Hydrogen in a spherical cavity with a screening cloud and a Robin wall: Temple and Lehmann bounds

In atomic units, H = −½∇² − 1/r + 0.75 − 0.0625r² acts in the 3D continuum region r < 2, with ∂ψ/∂r = ½ψ at r = 2. The terms after the first two are the potential of a uniform cloud of charge −1 that fills the ball. Enclose E, the second level with ℓ = 0. Levels are counted within that sector.

Bounds, including intermediate ones, are rounded outwards (lower ones down, upper ones up). Gaps and percentages come from the printed numbers.

If E < ρ ≤ E₃, the third level, then (H − E)(H − ρ) ≥ 0. That gives Temple's E ≥ ⟨H⟩ − variance/(ρ − ⟨H⟩) whenever ⟨H⟩ < ρ. A polynomial with two nodes whose local energy Hψ/ψ is proved to exceed 6.15 shows that E₃ does too. Rounding down, take ρ = 6.1.

Put r = 2x and write the radial function as f(x). On 0 < x < 1,
  Hf = [−x f″ − 2f′ − (4 − 6x + 2x³)f]/(8x).
The measure is x² dx, and f needs f′(1) = f(1). The first three basis functions are
  f₁ = 1 + x²,  Hf₁ = −(1/2)/x − ½x + ½x² − (1/4)x⁴
  f₂ = x,  Hf₂ = −(1/4)/x − 1/2 + (3/4)x − (1/4)x³
  f₃ = 2x² − x³,  Hf₃ = −3/2 + ½x + 2x² − (3/4)x³ − ½x⁴ + (1/4)x⁵
i, j | ⟨fᵢ, fⱼ⟩ | ⟨fᵢ, Hfⱼ⟩ | ⟨Hfᵢ, Hfⱼ⟩
1, 1 | 92/105 | −599/1260 | 38239/110880
1, 2 | 5/12 | −103/480 | 467/2688
2, 2 | 1/5 | −79/840 | 229/2520
1, 3 | 331/840 | −197/1008 | 7181/44352
2, 3 | 4/21 | −421/5040 | 3233/36960
3, 3 | 23/126 | −113/1584 | 138841/1441440

The 2×2 secular equation 55104ε² − 45264ε − 45251 = 0 has roots −0.58421 and 1.4057 (rounded up), so E ≤ 1.4057. Lehmann's vector, which maximizes the Temple bound, is near
  f = 15f₁ − 32f₂ = 15 − 32x + 15x²,
  Hf = (1/2)/x + 16 − (63/2)x + (15/2)x² + 8x³ − (15/4)x⁴,
with ⟨H⟩ = 1147/816 ≈ 1.405637 and variance 0.01282. Subtracting 0.01282/4.694 ≈ 0.002731 gives E ≥ 1.40290.
The 3×3 secular equation ε³ − 7.29088ε² + 4.48753ε + 5.31782 ≈ 0 has roots −0.58480, 1.4054 and 6.4703 (rounded up), so E ≤ 1.4054. Lehmann's vector is near
  f = 7f₁ − 14f₂ − f₃ = 7 − 14x + 5x² + x³,
  Hf = 17/2 − (29/2)x + (3/2)x² + (17/4)x³ − (5/4)x⁴ − (1/4)x⁵,
with ⟨H⟩ = 36393/25828 ≈ 1.40905 and variance 0.02458. Subtracting 0.02458/4.691 ≈ 0.00524 gives E ≥ 1.40381.

More polynomials close the gap, which is given relative to Δ = E₃ − E ≈ 4.75:
functions | Ritz upper | Temple with Ritz's vector | Lehmann lower | gap/Δ | seconds
2 | 1.4057 | 1.4029 | 1.4029 | 5.9e-4 | 0.002
3 | 1.4054 | 1.4019 | 1.4038 | 3.4e-4 | 0.004
4 | 1.40468708 | 1.40468612 | 1.40468676 | 6.7e-8 | 0.005

At ρ = 6.1, raising the lower bound from 1.4038 to 1.40468676 closes 55% of the 3-function gap.

Local-energy bounds on the lowest level at four values of ℓ:
ℓ | lower | upper
0 | −0.5851 | −0.5850
1 | −0.0570 | −0.0569
2 | 0.7439 | 0.7440
3 | 1.8384 | 1.8385
So E lies above the lowest levels of ℓ = 0, 1 and 2, and below every level of ℓ = 3.